Local energies for a lattice exciton on a strip of three triangles

The bonds ⟨ij⟩ are 1–2, 1–3, 2–3, 2–4, 3–4, 3–5, 4–5. An electron hops with amplitude −t and a hole with −t′. They have energy U on the same site and V on bonded sites. Enclose the lowest eigenvalue E₀ for
  (a) t = 1 on 2–4, 2 on 1–3, 3–5 and 3 elsewhere; t′ = 1 on 1–3, 3–5 and 3 elsewhere; U = −12; V = −1
  (b) t = 1; t′ = 3; U = −3; V = −2

Bounds are rounded outwards (lower ones down, upper ones up). Percentages come from the rounded numbers as printed.

(a) Let ψ depend on the particles' sites, in the order named. No off-diagonal element is positive, so by Perron–Frobenius some ground state is nonnegative and has every symmetry. Up to the site permutation (1 5)(2 4), the amplitudes (with their weights) are ψ₁ on [1,1] (2), ψ₂ on [1,2] (2), ψ₃ on [1,3] (2), ψ₄ on [1,4] (2), ψ₅ on [1,5] (2), ψ₆ on [2,1] (2), ψ₇ on [2,2] (2), ψ₈ on [2,3] (2), ψ₉ on [2,4] (2), ψ₁₀ on [2,5] (2), ψ₁₁ on [3,1] (2), ψ₁₂ on [3,2] (2), ψ₁₃ on [3,3] (1). The weight w counts the configurations that share an amplitude. H is symmetric for the squared norm Σ wψ², and ⟨H⟩ = Σ wψ(Hψ)/Σ wψ². On the amplitudes, H acts as
  (Hψ)₁ = −12ψ₁ − 3ψ₂ − ψ₃ − 3ψ₆ − 2ψ₁₁
  (Hψ)₂ = −3ψ₁ − ψ₂ − 3ψ₃ − 3ψ₄ − 3ψ₇ − 2ψ₁₂
  (Hψ)₃ = −ψ₁ − 3ψ₂ − ψ₃ − 3ψ₄ − ψ₅ − 3ψ₈ − 2ψ₁₃
  (Hψ)₄ = −3ψ₂ − 3ψ₃ − 3ψ₅ − 3ψ₉ − 2ψ₁₂
  (Hψ)₅ = −ψ₃ − 3ψ₄ − 3ψ₁₀ − 2ψ₁₁
  (Hψ)₆ = −3ψ₁ − ψ₆ − 3ψ₇ − ψ₈ − ψ₁₀ − 3ψ₁₁
  (Hψ)₇ = −3ψ₂ − 3ψ₆ − 12ψ₇ − 3ψ₈ − 4ψ₉ − 3ψ₁₂
  (Hψ)₈ = −3ψ₃ − ψ₆ − 3ψ₇ − 2ψ₈ − 3ψ₉ − ψ₁₀ − 3ψ₁₃
  (Hψ)₉ = −3ψ₄ − 4ψ₇ − 3ψ₈ − ψ₉ − 3ψ₁₀ − 3ψ₁₂
  (Hψ)₁₀ = −3ψ₅ − ψ₆ − ψ₈ − 3ψ₉ − 3ψ₁₁
  (Hψ)₁₁ = −2ψ₁ − 2ψ₅ − 3ψ₆ − 3ψ₁₀ − ψ₁₁ − 3ψ₁₂ − ψ₁₃
  (Hψ)₁₂ = −2ψ₂ − 2ψ₄ − 3ψ₇ − 3ψ₉ − 3ψ₁₁ − 4ψ₁₂ − 3ψ₁₃
  (Hψ)₁₃ = −4ψ₃ − 6ψ₈ − 2ψ₁₁ − 6ψ₁₂ − 12ψ₁₃
The row sums are −21, −15, −14, −14, −9, −12, −28, −16, −17, −11, −15, −20, −30, so E₀ ≥ −30 (Gershgorin).

For any positive ψ, the lowest level is a weighted average of the entry-by-entry ratios Hψ/ψ, as the overlap of ψ with that nonnegative ground state shows. So the least ratio is a lower bound (Barta), while ⟨H⟩ is an upper bound. ψ = (3, 3, 2, 2, 1, 2, 6, 3, 3, 2, 2, 4, 6) gives Hψ = (−57, −50, −42, −35, −18, −40, −120, −61, −60, −23, −40, −77, −126), with ratios of about −19, −16.67, −21, −17.5, −18, −20, −20, −20.33, −20, −11.5, −20, −19.25, −21. The least gives E₀ ≥ −21, and ⟨H⟩ = (−342 − 300 − 168 − 140 − 36 − 160 − 1440 − 366 − 360 − 92 − 160 − 616 − 756)/(18 + 18 + 8 + 8 + 2 + 8 + 72 + 18 + 18 + 8 + 8 + 32 + 36) = −2468/127 ≤ −19.4330.

ψ = (5, 5, 5, 4, 2, 4, 12, 7, 6, 3, 4, 8, 15) gives Hψ = (−100, −99, −90, −70, −34, −77, −240, −135, −120, −47, −78, −161, −298), with ratios of about −20, −19.8, −18, −17.5, −17, −19.25, −20, −19.29, −20, −15.67, −19.5, −20.125, −19.87. The least gives E₀ ≥ −161/8 = −20.125, and ⟨H⟩ = (−1000 − 990 − 900 − 560 − 136 − 616 − 5760 − 1890 − 1440 − 282 − 624 − 2576 − 4470)/(50 + 50 + 50 + 32 + 8 + 32 + 288 + 98 + 72 + 18 + 32 + 128 + 225) ≤ −19.6158.

Hence −20.125 ≤ E₀ ≤ −19.6158, a gap of 6.7% of the trial energy's depth below the best unsymmetrized configuration (at −12). Numerically (uncertified) E₀ ≈ −19.6628, so the lower bound has 91% of the slack.

(b) Now
  (Hψ)₁ = −3ψ₁ − 3ψ₂ − 3ψ₃ − ψ₆ − ψ₁₁
  (Hψ)₂ = −3ψ₁ − 2ψ₂ − 3ψ₃ − 3ψ₄ − ψ₇ − ψ₁₂
  (Hψ)₃ = −3ψ₁ − 3ψ₂ − 2ψ₃ − 3ψ₄ − 3ψ₅ − ψ₈ − ψ₁₃
  (Hψ)₄ = −3ψ₂ − 3ψ₃ − 3ψ₅ − ψ₉ − ψ₁₂
  (Hψ)₅ = −3ψ₃ − 3ψ₄ − ψ₁₀ − ψ₁₁
  (Hψ)₆ = −ψ₁ − 2ψ₆ − 3ψ₇ − 3ψ₈ − ψ₁₀ − ψ₁₁
  (Hψ)₇ = −ψ₂ − 3ψ₆ − 3ψ₇ − 3ψ₈ − 4ψ₉ − ψ₁₂
  (Hψ)₈ = −ψ₃ − 3ψ₆ − 3ψ₇ − 3ψ₈ − 3ψ₉ − 3ψ₁₀ − ψ₁₃
  (Hψ)₉ = −ψ₄ − 4ψ₇ − 3ψ₈ − 2ψ₉ − 3ψ₁₀ − ψ₁₂
  (Hψ)₁₀ = −ψ₅ − ψ₆ − 3ψ₈ − 3ψ₉ − ψ₁₁
  (Hψ)₁₁ = −ψ₁ − ψ₅ − ψ₆ − ψ₁₀ − 2ψ₁₁ − 3ψ₁₂ − 3ψ₁₃
  (Hψ)₁₂ = −ψ₂ − ψ₄ − ψ₇ − ψ₉ − 3ψ₁₁ − 5ψ₁₂ − 3ψ₁₃
  (Hψ)₁₃ = −2ψ₃ − 2ψ₈ − 6ψ₁₁ − 6ψ₁₂ − 3ψ₁₃
The row sums are −11, −13, −16, −11, −8, −11, −15, −17, −14, −9, −12, −15, −19, so E₀ ≥ −19.

ψ = (3, 3, 4, 3, 2, 3, 4, 5, 4, 3, 3, 4, 5) gives Hψ = (−36, −44, −51, −35, −27, −42, −59, −66, −55, −35, −44, −58, −75), with ratios of about −12, −14.67, −12.75, −11.67, −13.5, −14, −14.75, −13.2, −13.75, −11.67, −14.67, −14.5, −15. The least gives E₀ ≥ −15, and ⟨H⟩ = (−216 − 264 − 408 − 210 − 108 − 252 − 472 − 660 − 440 − 210 − 264 − 464 − 375)/(18 + 18 + 32 + 18 + 8 + 18 + 32 + 50 + 32 + 18 + 18 + 32 + 25) = −4343/319 ≤ −13.6144.

ψ = (8, 10, 11, 8, 6, 10, 14, 15, 13, 8, 12, 16, 20) gives Hψ = (−109, −131, −153, −110, −77, −135, −195, −211, −175, −112, −164, −221, −280), with ratios of about −13.625, −13.1, −13.91, −13.75, −12.83, −13.5, −13.93, −14.07, −13.46, −14, −13.67, −13.81, −14. The least gives E₀ ≥ −211/15 ≥ −14.0667, and ⟨H⟩ = (−1744 − 2620 − 3366 − 1760 − 924 − 2700 − 5460 − 6330 − 4550 − 1792 − 3936 − 7072 − 5600)/(128 + 200 + 242 + 128 + 72 + 200 + 392 + 450 + 338 + 128 + 288 + 512 + 400) ≤ −13.7590.

Hence −14.0667 ≤ E₀ ≤ −13.7590, a gap of 2.9% of the trial energy's depth below the best unsymmetrized configuration (at −3). Numerically E₀ ≈ −13.7669, so the lower bound has 97% of the slack.